Weighted clusters for the spin-1 bilinear-biquadratic model on the simplex-decorated diamond lattice, J = (−1, −1), b = 1.5

Spins 1 sit on the infinite diamond lattice with every site replaced by a fully connected group of sites, one for each of its bonds. Its 3D cell has eight sites (A1 to A8), and A4(1,0,0) is A4 shifted by (1,0,0) cells. Each cell's 16 bonds form two symmetry classes:
class 1, J₁ = −1: A1–A2, A1–A6, A1–A8, A2–A6, A2–A8, A3–A4, A3–A5, A3–A7, A4–A5, A4–A7, A5–A7, A6–A8 (making tetrahedra)
class 2, J₂ = −1: A1–A3, A2–A4(1,0,0), A5–A8(0,0,1), A6–A7(0,1,0) (making dimers)
H = Σ J [Sᵢ·Sⱼ + b (Sᵢ·Sⱼ)²] counts each bond once, with b = 1.5 and ħ = 1. Bound the ground-state energy per site, e.

Bounds are rounded outwards (lower ones down, upper ones up), and a tiny safety margin can shift even round values. Gaps and percentages come from the printed numbers.

Let c₁, c₂ be the means of ⟨S·S⟩ over each class and q₁, q₂ those of ⟨(S·S)²⟩ over each class. Then e = −1.5 c₁ − 0.5 c₂ − 2.25 q₁ − 0.75 q₂. One bond has S·S = −2, −1, 1 at total spin 0, 1, 2, with levels −4, −0.5, −2.5. Term by term, e ≥ −2 × 4 = −8.0000.

Any state bounds e from above. These repeat a unit along the given cell vectors, perhaps with commuting or disjoint gates on top, so that interval arithmetic can evaluate them on the infinite lattice.
optimized unit | repeated by | e ≤
eight unentangled spins | (1,0,0) (0,1,0) (0,0,1) | −6 + 10⁻⁶
one 8-site cluster | (1,0,0) (0,1,0) (0,0,1) | −6.1745
two 8-site clusters joined by four 3-site and two 2-site gates | (1,0,0) (1,−1,1) (0,1,1) | −6.1953

For Anderson's cluster bound, spread one cell's total couplings, −12 for c₁, −4 for c₂, −18 for q₁ and −6 for q₂, over the matching terms in a cluster, to make an operator W. Averaged over its symmetry copies, ⟨W⟩ = 8e in the ground state, so e ≥ λ/8 for its lowest eigenvalue λ. The weights can be tuned, and other terms added with weights that cancel over equivalent places, since neither changes that average. These are six of 22 clusters tried with tuned weights, each the best trade-off of bound and simplicity in its size range, except III, picked as a weaker contrast:
I, A1 with three of its four neighbours: A1, A3, A6, A8
II, A1 with its four neighbours: A1, A3, A2, A6, A8
III, a class-1 triangle with three of its four neighbours: A1, A2, A8, A3, A4(1,0,0), A5(0,0,−1)
IV, A1 with three of its four neighbours and three further sites: A1, A2, A6, A8, A4(1,0,0), A5(0,0,−1), A7(0,1,0)
V, a class-1 tetrahedron with its four neighbours: A1, A2, A6, A8, A3, A4(1,0,0), A5(0,0,−1), A7(0,1,0)
VI, A1 with three of its four neighbours and six further sites: A1, A2, A6, A8, A4(1,0,0), A5(0,0,−1), A7(0,1,0), A3(1,0,0), A3(0,1,0), A3(0,0,−1)

The table has certified lower bounds on e, with the number of free weights in brackets. The gap is from a row's best bound to the best trial state's energy, relative to 2.1953, that state's depth below the infinite-temperature energy −4.
cluster | sites | bonds by class | equal weights | tuned weights | added pair terms | added four-site terms | gap | seconds
I | 4 | 3+1 | −6.7248 | −6.6667 (2) | none free | none free | 21% | <0.1
II | 5 | 6+1 | −6.4831 | −6.4233 (2) | none free | none free | 10% | 0.2
III | 6 | 3+3 | −6.4901 | none free | none free | none free | 13% | <0.1
IV | 7 | 6+3 | −6.3619 | −6.3545 (2) | −6.3481 (4) | −6.3481 (11) | 7.0% | 0.4
V | 8 | 6+4 | −6.3481 | none free | none free | none free | 7.0% | 0.1
VI | 10 | 9+3 | −6.5142 | −6.3271 (4) | −6.3176 (8) | not run | 5.6% | 24
On VI, tuned weights close 59% of the gap from −6.5142 and added pair terms 3.0%. The 5 sites of II beat the 6 of III by 0.0668.

Number the sites of V from 1 to 8. Equal weights put −2 for c₁ on 1–2, 1–3, 1–4, 2–3, 2–4, 3–4; −1 for c₂ on 1–5, 2–6, 3–8, 4–7; −3 for q₁ on 1–2, 1–3, 1–4, 2–3, 2–4, 3–4; −1.5 for q₂ on 1–5, 2–6, 3–8, 4–7. For total Sᶻ = 0, 1, 2, 3, 4, W's lowest levels are −50.7844, −50.4622, −50.4622, −49.5876, −49.5876, and no other sector goes below the least of them. Interval Cholesky factorization proves W ≥ −50.7844, so e ≥ −6.3481.

The best lower bound is the table's entry for VI with added pair terms, whose certificate isn't printed. So −6.3176 ≤ e ≤ −6.1953, which is 0.1953 to 0.3176 below the unentangled state's −6. Diagonalizing 8 sites with periods (1,0,0) (0,1,0) (0,0,1) gives an uncertified −6.3480, which the lower bound rules out for the infinite lattice.
uncertified mean | optimum of cluster VI | best trial state | difference × coefficient in e
c₁ | −0.4276 | −0.3558 | −0.1077
c₂ | −0.2742 | −0.1988 | −0.0377
q₁ | 2.4210 | 2.3446 | 0.1719
q₂ | 2.1984 | 2.0709 | 0.0956
The last column adds up to 0.1221, which differs from cluster VI's gap of 0.1223 owing to rounding.

Reusing cluster V, without added terms, at other values of b gives these bounds, beside its uncertified means:
b | e ≥ | c₁ | c₂ | q₁ | q₂
0 | −2.0001 | 1.00 | 1.00 | 1.00 | 1.00
0.5 | −3.0001 | 1.00 | 1.00 | 1.00 | 1.00
1 | −4.0001 | 0.30 | 0.30 | 1.70 | 1.70
2 | −8.7467 | −0.47 | −0.38 | 2.45 | 2.28
2.5 | −11.1621 | −0.49 | −0.41 | 2.47 | 2.28
3.5 | −16.0122 | −0.50 | −0.46 | 2.47 | 2.29
Used as a trial state at another b, the original ground state has energy e + (−1.5 q₁ − 0.5 q₂)(b − 1.5), which can't be below that row's bound. Since e ≤ −6.1953, b = 3.5 gives 1.5 q₁ + 0.5 q₂ ≤ (−16.0122 + 6.1953)/(−2) ≤ 4.909 and b = 1 gives 1.5 q₁ + 0.5 q₂ ≥ (−4.0001 + 6.1953)/0.5 ≥ 4.390.